64 particles with the Gaussian core exp(−4r²) in a periodic 3D cell

64 identical classical particles lie in a periodic cell of volume 64, which is the primitive cell of an fcc lattice. They and their images interact by v(r) = exp(−4r²). Enclose e₀, the least value of the energy per particle e.

Bounds, including the one on the difference from the infinite crystal, are rounded outwards (lower ones down, upper ones up). Gaps come from the printed bounds.

The edges are 4.49, 4.49, 4.49, and the wave exp(2πik·x) with indices (n₁ n₂ n₃) has k² = q/40.317, where q = 3n₁² + 3n₂² + 3n₃² − 2n₁n₂ − 2n₁n₃ − 2n₂n₃. Take Ewald's split v = s + w with s = v and w = 0, as this Gaussian is narrow, and let a hat denote the Fourier transform. Then e = b + ½ Σ s(r) + ½ Σ m ŵ(k). The first sum is over a particle's partners and images, averaged over particles, and the second over k ≠ 0, with m = |Σ exp(2πik·x)|²/4096. The constant is b = [ŵ(0) − w(0)]/2 = 0. Both sums are nonnegative, so e₀ ≥ 0.

A Bravais lattice fits if its reciprocal basis has integer indices with determinant ±64. The best found are:
basis | q | first three r (partners) | ½ Σ s | e, at most
(4 0 0) (0 4 0) (0 0 4) | 48, 48, 48 | 1.122 (12), 1.587 (6), 1.944 (24) | 0.0390 | 0.0390
(2 4 0) (1 4 4) (3 0 4) | 44, 51, 51 | 1.087 (4), 1.122 (6), 1.223 (2) | 0.03993 | 0.0400
(4 2 4) (3 −2 0) (0 3 −2) | 44, 51, 51 | 1.041 (2), 1.087 (2), 1.103 (2) | 0.04084 | 0.0409
(1 0 4) (4 2 0) (2 −3 0) | 43, 44, 51 | 1.021 (2), 1.116 (2), 1.122 (2) | 0.04192 | 0.0420
None of 304 numerical descents beats the first.

Following Delsarte and Yudin, move a function g(x) = Σ g_k cos(2πk·x)/64 from the first sum to the second. Both stay nonnegative if g lies below s summed over images and g_k ≥ −ŵ(k), and the bound rises by [g₀ − g(0)]/2. Linear programs find g, and Taylor bounds on boxes prove the inequality. Gaps are relative to the 0.0390 between b and the upper bound. The relaxed (dual) optimum can give an unused wave an impossible m ≤ −0.002, and the first with k² < 5.5 is named.
q up to | waves | lower bound | gap | violated | seconds
12 | 58 | 0.0034 | 91% | m(2 2 0) = −0.85 | 0.2
27 | 168 | 0.0288 | 26% | m(4 2 2) = −0.026 | 0.4
48 | 338 | 0.0352 | 9.7% | m(5 3 3) = −0.024 | 4.4
96 | 964 | 0.0364 | 6.7% | m(6 6 3) = −0.15 | 4.1
147 | 1892 | 0.0370 | 5.1% | m(7 6 1) = −0.0071 | 22
196 | 2890 | 0.0370 | 5.1% | m(8 7 1) = −0.021 | 39
So 0.0370 ≤ e₀ ≤ 0.0390.

Some waves of the best certificate, with m averaged over those related by symmetry (uncertified; 0 means zero within the solvers' tolerance):
indices | number | q | k | g_k | m, relaxed | m, trial
(1 1 1) | 8 | 3 | 0.273 | 0.193 | 0 | 0
(1 1 0) | 6 | 4 | 0.315 | 0.176 | 0 | 0
(2 1 1) | 12 | 8 | 0.445 | 0.123 | 0 | 0
(3 3 1) | 24 | 27 | 0.818 | 0.0145 | 0 | 0
(3 3 3) | 8 | 27 | 0.818 | 0.0149 | 0 | 0
(4 2 2) | 12 | 32 | 0.891 | 0.00672 | 0 | 0
(4 3 2) | 48 | 35 | 0.932 | 0.0038 | 0 | 0
(3 3 0) | 6 | 36 | 0.945 | 0.0037 | 0 | 0
(4 3 3) | 24 | 36 | 0.945 | 0.0034 | 0 | 0
(4 3 1) | 24 | 40 | 0.996 | 0.0012 | 0 | 0
(4 4 3) | 24 | 43 | 1.033 | 0.00035 | 0 | 0
(4 4 2) | 24 | 44 | 1.045 | 0 | 0.016 | 0
(4 4 4) | 8 | 48 | 1.091 | 0 | 0.054 | 1
(4 4 1) | 24 | 51 | 1.125 | 0 | 0.094 | 0
(5 3 3) | 24 | 51 | 1.125 | 0 | 0.079 | 0
(5 3 2) | 24 | 52 | 1.136 | 0 | 0.18 | 0
(5 4 3) | 48 | 56 | 1.179 | 0 | 0.065 | 0
(5 4 2) | 48 | 59 | 1.210 | 0 | 0.012 | 0
(5 4 4) | 24 | 59 | 1.210 | 0 | 0.022 | 0
(4 4 0) | 6 | 64 | 1.260 | 0.00026 | 0 | 1
Over all waves, and from unrounded values, the trial's ½ Σ (ŵ + g_k) m is 40% of the gap, with 40% from (4 4 0), and its pairs' s − g is the rest.

The infinite fcc crystal has e = 0.0390. The trial matches that, and nothing in this cell is more than 0.0020 lower.